Delsarte–Yudin bounds for 63 quaternionic lines on ℍP² with the Riesz repulsion 1/r⁸

N = 63 lines in quaternionic 3-space act as classical particles. Unit vectors x and y have the distance r = √(1 − |⟨x,y⟩|²). The energy E sums 1/r⁸ over all 1953 pairs, and E₀ is its minimum.

Bounds are rounded outwards (lower ones down, upper ones up). Gaps come from the printed bounds, and shares of the gap are rounded so that they add up.

With t = |⟨x,y⟩|², a pair has f(t) = 1/(1 − t)⁴. The zonal polynomials of ℍP² are P₁ = (3t − 1)/2, P₂ = (28t² − 21t + 3)/10, P₃ = (30t³ − 36t² + 12t − 1)/5, P₄ = (99t⁴ − 165t³ + 90t² − 18t + 1)/7, … By the addition theorem, each structure factor S_k = 1 + (2/63) Σ_pairs P_k(t) is a sum of squares. For h = Σ c_k P_k,
E = 1984.5 c₀ − 31.5 h(1) + Σ_pairs (f − h) + 31.5 Σ_(k≥1) c_k S_k,
so E₀ ≥ 1984.5 c₀ − 31.5 h(1) if h ≤ f and c₁, c₂, … ≥ 0.

Where should h touch f? The uniform moments are ⟨t^j⟩ = 1/3, 1/7, 1/14, 5/126, … If S₁ to S_m vanished, a particle's 62 partners would have Σ t^j = 63⟨t^j⟩ − 1 = 20, 8, 7/2, 3/2, … up to j = m. Rule m, the Gauss or Radau quadrature for these sums, puts w partners at each root t of a polynomial. As f's derivatives are nonnegative, its Hermite interpolant there is an h ≤ f. Each has c_k ≥ 0, and proves E₀ ≥ 31.5 Σ w f. The last column is the rule's own 1 + Σ w P_(m+1)(t), which no real configuration can make negative. All entries are calculated from the unrounded t and w.
m | polynomial | t (w) | f(t) | lower bound | S_(m+1)
1 | 31t − 10 | 10/31 (62) | 4.749 | 9274 | −4.3
2 | t(5t − 2) | 0 (12), 2/5 (50) | 1.000, 7.716 | 12530 | −1.8
3 | 32t² − 19t + 2 | 0.137 (26.02), 0.457 (35.98) | 1.801, 11.50 | 14510 | 1.1
At m = 4, the rule has a root outside (0, 1). Rule 3 has S₅ = 1.8, S₆ = 0.52, S₇ = 0.85, S₈ = 1.3, S₉ = 0.95, and nothing negative up to k = 16, so by duality those degrees add nothing.

For an explicit h of degree 3, round the nodes to 0.15, 0.15, 0.45, 0.45 (doubled where h is tangent). Calculated unrounded and shown to 4 decimals, f's divided differences are
order 0: 1.9157, 1.9157, 10.9282, 10.9282
order 1: 9.015, 30.0418, 79.4779
order 2: 70.0892, 164.7872
order 3: 315.6599
h = 1.9157 + 9.015(t − 0.15) + 70.0892(t − 0.15)² + 315.6599(t − 0.15)²(t − 0.45)
= −1.0556 + 37.7047t − 166.6557t² + 315.6599t³
= 10.2518 + 47.0286 P₁ + 75.7629 P₂ + 52.61 P₃.
Here f − h = (t − 0.15)²(t − 0.45)² f⁽⁴⁾(ξ)/24 ≥ 0, h(1) = 185.6533 and E₀ ≥ 14496.

The best of 1000 numerical descents has, numerically, 63 inequivalent sites, with t from 0.01 to 0.543. Its verified energy gives 14510 ≤ E₀ ≤ 15001. Relative to the upper bound, the gap is 38% at degree 1, 16% at 2 and 3.3% at 3.

Of the remaining gap of 491, Σ (f − h) supplies 82.6% (all shares are uncertified, and from unrounded values). Here the trial's pairs are assigned to the relaxed optimum's nearest shell in t:
r | partners, relaxed | partners, trial | share of gap
0.737 | 36.0 | 35.11 | 51.8%
0.929 | 26.0 | 26.89 | 30.8%
The S_k supply 17.4%. Forbidding P_k at degree 3 adds the last column to the relative gap. A 0 means zero within the solvers' tolerance.
k | c_k | relaxed S_k | trial S_k | share of gap | loss
1 | 47.6 | 0 | 0.00032 | 0.1% | 76%
2 | 77.6 | 0 | 0.0047 | 2.3% | 35%
3 | 52.8 | 0 | 0.044 | 15.0% | 13%

No slack term can exceed the gap, so a ground state has every r ≥ 0.45 (by interval bounds on the last f − h; the trial's least is 0.676) and S₁ ≤ 491/(31.5c₁) ≤ 0.33.